Quantum energy of scalar vibrations on the simple cubic lattice with two types of bond at T = 1/10

The infinite simple cubic lattice has sites A and B in each cell (r₁,r₂,r₃). With a bare letter meaning cell 0, the bonds of type 1 are the translates of A–B, A–B(1,0,0), A–B(0,1,0), A–B(1,0,−1) and A–B(0,1,−1); those of type 2 are the translates of A–B(1,1,−1). Each site has one displacement u, with mass 2 on A and 1 on B. Bonds have energy ½κ(u − u′)², with κ = 3 on type 1 and 1 on type 2. With ħ and Boltzmann's constant 1, bound W, the excess of the quantum over the classical mean energy per mode.

Bounds are rounded outwards (lower ones down, upper ones up), and the gaps between them come from the printed numbers.

W is the mean of g = T(y coth y − 1), y = 5√x, over the eigenvalues x = ω² of D, the matrix of force constants with each row divided by the mass of its site. As a sum of 2Tx/(x + ν²) over Matsubara frequencies ν, g(x) has derivatives of alternating sign. The absolute entries of D map the site weights (1, 2) to (24, 48), at most 24 times as much, so x ≤ 24.

Site A has five springs of 3 to mass 1 and one spring of 1 to mass 1, so Dᵢᵢ = 8 and (D²)ᵢᵢ = 8² + 5×9/2 + 1/2 = 87.
Site B has five springs of 3 to mass 2 and one spring of 1 to mass 2, so Dᵢᵢ = 16 and (D²)ᵢᵢ = 16² + 5×9/2 + 1/2 = 279.

For k = 0, 1, …, the moments mₖ = ⟨xᵏ⟩ begin 1, 12, 183, 3132, 113301/2, 1055862, 40157829/2, 388114578. The means of (24 − x)xᵏ begin 12, 105, 1260, 37035/2, 303750, 10523547/2.

A Gauss, Radau or Lobatto rule replaces the spectrum by a few weighted nodes with the same moments up to order K, fixing none, one or both ends of x's range as nodes. The others are the roots of a polynomial that is orthogonal under the weight which vanishes at those ends. The rule integrates a Hermite interpolant of g, whose remainder has one sign, so rules with a node at 0 give lower bounds and the others upper bounds.
K = 1: Lobatto gives (1/2) g(0) + (1/2) g(24), so W ≥ 1.174.
   Gauss gives g(12), so W ≤ 1.633.
K = 2: Radau gives (13/61) g(0) + (48/61) g(61/4), so W ≥ 1.457.
   Radau gives (48/61) g(35/4) + (13/61) g(24) ≈ 1.085 + 0.501, so W ≤ 1.586.
K = 3: Lobatto gives (13/96) g(0) + (35/48) g(12) + (13/96) g(24) ≈ 0 + 1.190 + 0.318, so W ≥ 1.508.
   Gauss, from the roots of x² − 24x + 105, gives 0.5000 g(12 − √39) + 0.5000 g(12 + √39) ≈ 0.550 + 1.018, so W ≤ 1.568.
K = 4: Radau, from the roots of 182x² − 4740x + 24783, gives (403/8261) g(0) + 0.50907 g(7.243) + 0.44215 g(18.80) ≈ 0 + 0.634 + 0.914, so W ≥ 1.548.
   Radau, from the roots of 182x² − 3996x + 15855, gives 0.44215 g(5.199) + 0.50907 g(16.76) + (403/8261) g(24) ≈ 0.460 + 0.991 + 0.115, so W ≤ 1.566.
K = 5: Lobatto, from the roots of 14x² − 336x + 1563, gives (31/1042) g(0) + 0.47025 g(6.3117) + 0.470250 g(17.6883) + (31/1042) g(24) ≈ 0 + 0.54368 + 0.94185 + 0.06990, so W ≥ 1.5554.
   Gauss, from the roots of 26x³ − 936x² + 9753x − 27180, gives 0.3428 g(4.458) + (155/493) g(12) + 0.34280 g(19.542) ≈ 0.32761 + 0.51312 + 0.72342, so W ≤ 1.5642.
K = 6: Radau, from the roots of 187240x³ − 7932726x² + 101283240x − 358064559, gives 0.022116 g(0) + 0.43816 g(5.8338) + 0.35558 g(15.846) + 0.184145 g(20.6870) ≈ 0 + 0.48533 + 0.67217 + 0.40036, so W ≥ 1.5578.
   Radau, from the roots of 187240x³ − 5548554x² + 44063112x − 91888785, gives 0.184145 g(3.31298) + 0.35558 g(8.1542) + 0.438159 g(18.1662) + 0.022116 g(24) ≈ 0.149172 + 0.472131 + 0.889941 + 0.051961, so W ≤ 1.5633.

Gaps are relative to the last row's midpoint, W ≈ 1.56, and some odd K are skipped.
K | W ≥ | W ≤ | gap/W
6 | 1.5578 | 1.5633 | 0.35%
7 | 1.5591 | 1.5627 | 0.23%
8 | 1.5606 | 1.5625 | 0.12%
10 | 1.56147 | 1.56228 | 0.052%
12 | 1.56181 | 1.56217 | 0.023%
14 | 1.56194 | 1.56213 | 0.012%
16 | 1.562007 | 1.562100 | 0.0060%
These rules and 16 exact moments took 0.1 s. The Wigner–Kirkwood series begins 10 − 1525/6 + 72500/7 − 39340625/84 ≈ −458228, with growing terms. Over a range of T, K = 8 gives:
T | W ≥ | W ≤
2/5 | 1.267389 | 1.267446
1/5 | 1.46177 | 1.46258
1/10 | 1.5606 | 1.5625
1/20 | 1.6101 | 1.6125
1/40 | 1.6348 | 1.6375

Taking diagonal elements on B alone, with moments 1, 16, 279, 5016, 183573/2, 1704096, …, bounds its kinetic energy per coordinate: 0.981648 ≤ ⟨p²/2m⟩ ≤ 0.981680, where classically it is 1/20.